Young-diagram inequalities for an SU(4) strip with two sites, three triangles and one hexagon per cell

For each n ∈ ℤ, the sites aₙ and bₙ have four states (colours), P swaps two sites, and

H = Σₙ [P(aₙ, bₙ) + P(bₙ, aₙ₊₂) + P(aₙ, aₙ₊₁) + P(aₙ, aₙ₊₂) + P(bₙ, bₙ₊₂)].

Bound the ground-state energy per cell, e, in exact rationals.

Bounds are rounded outwards (lower ones down, upper ones up), but values after ≈ are rounded to the nearest. The gap and percentages come from the printed bounds.

Averaged over n, let x = ⟨P(aₙ, bₙ) + P(bₙ, aₙ₊₂)⟩/2, y = ⟨P(aₙ, aₙ₊₁)⟩, z = ⟨P(aₙ, aₙ₊₂)⟩ and u = ⟨P(bₙ, bₙ₊₂)⟩, so that e = 2x + y + z + u. A block here is two groups of sites, with one coupling inside each and one between them. The sum P(A) of all swaps in a group equals Σ(column − row) over the boxes of its Young diagram, which has at most four rows and is written by row lengths. The swaps across are P(A; B) = P(A ∪ B) − P(A) − P(B), and α⊗β → γ gives the diagrams of A, B and A ∪ B. A block's lowest level, averaged over its images under the lattice's symmetries, is a linear inequality on the means, and a linear program combines these.

Single bonds give x ≥ −1, y ≥ −1, z ≥ −1 and u ≥ −1, so e ≥ −2 − 1 − 1 − 1 = −5. Such blocks of three or four gain nothing in x, y, z and u alone.

Blocks of five sites:
- P(b₁, a₂, b₃, a₄; a₃) is least for [211]⊗[1] → [2111], at −5 + 2 = −3, so x + y ≥ −3/2 (the last optimum had −2).
- P(a₁, b₁, a₂, a₅; a₃) is least for [211]⊗[1] → [2111], at −5 + 2 = −3, so x + y + 2z ≥ −3 (was −4).
- P(b₁, a₃, a₅, b₅; b₃) is least for [211]⊗[1] → [2111], at −5 + 2 = −3, so x + u ≥ −3/2 (was −2).
Then e = (1/2)(x + y) + (1/2)(x + y + 2z) + (x + u) ≥ −3/4 − 3/2 − 3/2 = −15/4 = −3.75. An optimal point is x = −3/4, y = −3/4, z = −3/4, u = −3/4.

Blocks of six sites:
- P(a₁, b₁, a₂, b₃, a₄; a₃) is least for [221]⊗[1] → [2211], at −5 + 2 = −3, tied with [311]⊗[1] → [3111], so 2x + 2y + z ≥ −3 (was −15/4).
- P(a₁, b₁, a₂, b₃, a₅; a₃) is least for [221]⊗[1] → [2211], at −5 + 2 = −3, tied with [311]⊗[1] → [3111], so 2x + y + 2z ≥ −3 (was −15/4).
- P(a₁, b₁, a₂, a₄, a₅; a₃) is least for [221]⊗[1] → [2211], at −5 + 2 = −3, tied with [311]⊗[1] → [3111], so x + 2y + 2z ≥ −3 (was −15/4).
Then e = (1/5)(2x + 2y + z) + (1/5)(2x + y + 2z) + (1/5)(x + 2y + 2z) + (x + u) ≥ −3/5 − 3/5 − 3/5 − 3/2 = −33/10 = −3.3. An optimal point is x = −3/5, y = −3/5, z = −3/5, u = −9/10.

Bring in the uncoupled p = ⟨P(aₙ, bₙ₊₂) + P(bₙ, aₙ₊₄)⟩/2 and q = ⟨P(bₙ, bₙ₊₄)⟩, which must cancel in the end:
- P(b₁, a₃, b₃, a₅, b₅) is least in [2111], at −1 − 2 − 3 + 1 = −5, so 4x + z + 2u + 2p + q ≥ −5.
- 2P(a₃, b₃, b₅; b₁, a₅) − P(b₁, a₅) is least for [111]⊗[2] → [2111], at 2(−5 + 3 − 1) − 1 = −7, tied with [21]⊗[11] → [2111] and [21]⊗[2] → [221], so 6x + 2z + 2u − p + 2q ≥ −7.
- 2P(b₁, b₅; b₃) − P(b₁, b₅) is least for [11]⊗[1] → [111], at 2(−3 + 1) − (−1) = −3, tied with [2]⊗[1] → [21], so 4u − q ≥ −3.
Then e = (3/8)(2x + 2y + z) + (1/4)(2x + y + 2z) + (1/40)(4x + z + 2u + 2p + q) + (1/20)(6x + 2z + 2u − p + 2q) + (7/20)(x + u) + (1/8)(4u − q) ≥ −9/8 − 3/4 − 1/8 − 7/20 − 21/40 − 3/8 = −13/4 = −3.25. An optimal point is x = −3/4, y = −1/2, z = −1/2, u = −3/4, p = 0, q = 0.

Bring in the uncoupled r = ⟨P(bₙ, aₙ₊₁)⟩ and t = ⟨P(aₙ, bₙ₊₁) + P(bₙ, aₙ₊₃)⟩/2, which must cancel in the end:
- 3P(b₁, a₄, b₅; a₃, b₃, a₅) + P(b₁, a₄, b₅) + 3P(a₃, b₃, a₅) is least for [21]⊗[111] → [2211], at 3(−5 − 0 + 3) + 0 + 3×(−3) = −15, tied with [21]⊗[21] → [2211] and [3]⊗[111] → [3111], so 12x + 6y + 3z + 6u + 6p + q + 3r + 2t ≥ −15.
- 4P(b₁, a₂, b₃, a₄; a₃) − P(b₁, a₂, b₃, a₄) is least for [211]⊗[1] → [2111], at 4(−5 + 2) − (−2) = −10, tied with [31]⊗[1] → [311] and [4]⊗[1] → [41], so 8x + 8y − z − u − 2r − 2t ≥ −10.
- 2P(b₁, a₂; a₁) − P(b₁, a₂) is least for [11]⊗[1] → [111], at 2(−3 + 1) − (−1) = −3, tied with [2]⊗[1] → [21], so 2x + 2y − r ≥ −3.
- 2P(a₁, b₃; b₁) − P(a₁, b₃) is least for [11]⊗[1] → [111], at 2(−3 + 1) − (−1) = −3, tied with [2]⊗[1] → [21], so 2x + 2u − p ≥ −3.
Then e = (7/45)(2x + 2y + z) + (1/3)(2x + y + 2z) + (1/45)(12x + 6y + 3z + 6u + 6p + q + 3r + 2t) + (1/45)(8x + 8y − z − u − 2r − 2t) + (1/45)(2x + 2y − r) + (1/15)(6x + 2z + 2u − p + 2q) + (1/15)(2x + 2u − p) + (7/45)(4u − q) ≥ −7/15 − 1 − 1/3 − 2/9 − 1/15 − 7/15 − 1/5 − 7/15 = −29/9 ≈ −3.2222. An optimal point is x = −2/3, y = −5/9, z = −5/9, u = −7/9, p = 1/9, q = −1/9, r = 5/9, t = 2/9.

All two-group blocks of up to six among nine consecutive sites (ordered a₁, b₁, a₂, …), with 13 unknowns, stay at −29/9. The uncoupled p, q, r and t were picked with hindsight, by trying subsets of the means in this program's certificate.

From above, take products of antisymmetrized blocks. A swap is −1 inside one, and between blocks its mean is the chance of equal colours. Periods of 1, 2, 3 and 4 cells were searched.
- Single sites, repeated every three cells: give colour 1 to a₁, b₃, colour 2 to b₁, a₂ and colour 3 to b₂, a₃. Then x = 0, y = 0, z = 0 and u = 0, so e ≤ 0.
- Pairs, repeated every four cells: antisymmetrize a₁b₁ in colours {1, 2}, a₂b₂ in colours {3, 4}, a₃b₃ in colours {3, 4} and a₄b₄ in colours {1, 2}. Then x = (−4×1 + 4×0)/8 = −1/2, y = (2×0 + 2×1/2)/4 = 1/4, z = 0 and u = 0, so e ≤ −3/4 = −0.75.
- Up to four sites, repeated every four cells: antisymmetrize a₁b₁a₃b₃ in a singlet and a₂b₂a₄b₄ in a singlet. Then x = (−6×1 + 2×1/4)/8 = −11/16, y = 1/4, z = (−2×1 + 2×1/4)/4 = −3/8 and u = (−2×1 + 2×1/4)/4 = −3/8, so e ≤ −15/8 = −1.875.

Numerically, weighted clusters of 8 sites certify e ≥ −3.842 (0.7 s), and a matrix-product state of bond dimension 32 certifies e ≤ −2.020 (31 s). The gap between the rational bounds −29/9 and −15/8 is 1.35, about 41% of the best upper bound's depth below the infinite-temperature energy of 1.25.

The matrix-product state has x = −0.679, y = −0.050, z = −0.281, u = −0.333, p = 0.116, q = 0.354, r = 0.309 and t = 0.328 (uncertified).

With coupling J on the u bonds, e = 2x + y + z + Ju. Keep to coupled pairs. Other blocks then matter too:
- 2P(a₁, a₃; b₁) − P(a₁, a₃) is least for [11]⊗[1] → [111], at 2(−3 + 1) − (−1) = −3, tied with [2]⊗[1] → [21], so 4x − z ≥ −3.

J | optimal x, y, z, u | e ≥
0 to 2/3 | −6/7, −3/7, −3/7, −9/14 | −18/7 − (9/14)J
2/3 to 3/2 | −3/5, −3/5, −3/5, −9/10 | −12/5 − (9/10)J
3/2 to 4 | −1/2, −1/2, −3/4, −1 | −9/4 − J